The transverse-field Ising model on a 14-site fragment of the body-centred cubic lattice, at Γ = 1.5

With Pauli matrices on 14 sites, H = C − Γ Σ Xᵢ and C = Σ J ZᵢZⱼ over 20 bonds:
J = 1 on 1–3, 1–5, 2–4, 2–5, 3–6, 4–7, 5–6, 5–7, 5–8, 5–9, 6–10, 7–10, 8–10, 8–11, 9–10, 9–12, 10–13, 10–14, 11–13, 12–14
Bound the lowest energy E₀.

Bounds are rounded outwards (lower ones down, upper ones up), and the values g(b) are rounded down before they are summed. Errors come from the printed bounds.

C is least, −20, in 2 configurations, such as {3,4,5,10,11,12} down. So −20 − 14×1.5 = −41 ≤ E₀ ≤ −21, the energy with every X = 1. Give each site half of its bonds' energy, of size at most ½Σ|J|. Xᵢ anticommutes with that, so E₀ ≥ −8×√(1.5² + 1²) − 4×√(1.5² + 1.5²) − 2×√(1.5² + 3²) ≥ −29.616.

No off-diagonal element is positive, so E₀ ≥ min Hψ/ψ over configurations, for any ψ > 0 (Barta). Take ψ = r^(C/2) with r = 0.76. If flipping site i raises C by 2bᵢ, then Hψ/ψ = Σ g(bᵢ) with g(b) = −b/2 − 1.5×0.76ᵇ, which is at least −3.29 at b = 6, −2.501 at 4, −2.159 at 3, −1.867 at 2, −1.64 at 1, −1.5 at 0, −1.474 at −1, −1.597 at −2, −1.918 at −3, −2.497 at −4, −4.785 at −6. The worst configuration at 8 of the 19 values of C:
C | configurations | down spins of the worst | Hψ/ψ
−20 | 2 | {3,4,5,10,11,12} | 2g(6) + 4g(3) + 8g(2) ≥ −30.152
−16 | 24 | {3,4,5,10,11} | 2g(6) + 3g(3) + 6g(2) + g(1) + g(0) + g(−2) ≥ −28.996
−14 | 24 | {3,4,5,6,10,11,12} | 2g(4) + 3g(3) + 7g(2) + g(0) + g(−3) ≥ −27.966
−6 | 1160 | {1,2,6,7,8} | g(4) + 3g(3) + 4g(2) + 2g(0) + 3g(−2) + g(−3) ≥ −26.155
0 | 3264 | {3,4,5} | g(6) + 4g(2) + 2g(1) + 2g(−1) + 4g(−2) + g(−6) ≥ −28.159
6 | 1160 | {1,2,6} | g(3) + 3g(2) + 2g(0) + 4g(−2) + 3g(−3) + g(−4) ≥ −25.399
16 | 24 | {3} | g(2) + g(0) + g(−1) + 6g(−2) + 3g(−3) + 2g(−6) ≥ −29.747
20 | 2 | {} | 8g(−2) + 4g(−3) + 2g(−6) ≥ −30.018
The other 11 values of C give at least −29.476, so Barta's bound is E₀ ≥ −30.152.

The eigenvector certifies −26.42389 ≤ E₀ ≤ −26.42388. It has mean X ≈ 0.61, and weight ≈ 0.21 on the 2 minima of C. Optimized Barta and Rayleigh bounds, with sizes counted after symmetry, and errors from that upper end relative to the 5.42388 that it gains below −21:
  log ψ ∝ C (1 parameter): −30.127 (68%) and −25.742 (13%)
  a weight per bond (5 parameters): −29.449 (56%) and −25.850 (11%)
  + ZᵢZⱼ at distance 2 (14 parameters, 0.3 s): −27.365 (17%) and −26.255 (3.1%)
  + all ZᵢZⱼ (22 parameters, 0.3 s): −27.020 (11%) and −26.312 (2.1%)
  + any function of each bᵢ (27 parameters, 0.8 s): −26.760 (6.2%) and −26.387 (0.68%)
Minimizing ⟨H⟩ subject only to ⟨O†O⟩ ≥ 0 needs no enumeration. It gives −26.940 (9.5%; 70 moments) with O spanned by 1 and single Paulis, −26.940 (9.5%; 141 moments) with bond ZZ too and −26.486 (1.1%; 820 moments, 2 s) with all bond strings.

The two simple lower bounds at other fields, each retuned:
Γ | anticommutation ≥ | r | Barta ≥ | E₀ ≤
0.25 | −20.35 | 0.534 | −20.74 | −20.17
1 | −24.85 | 0.698 | −25.49 | −22.85
3 | −47.20 | 0.855 | −47.39 | −43.87
10 | −141.73 | 0.9515 | −141.75 | −140.50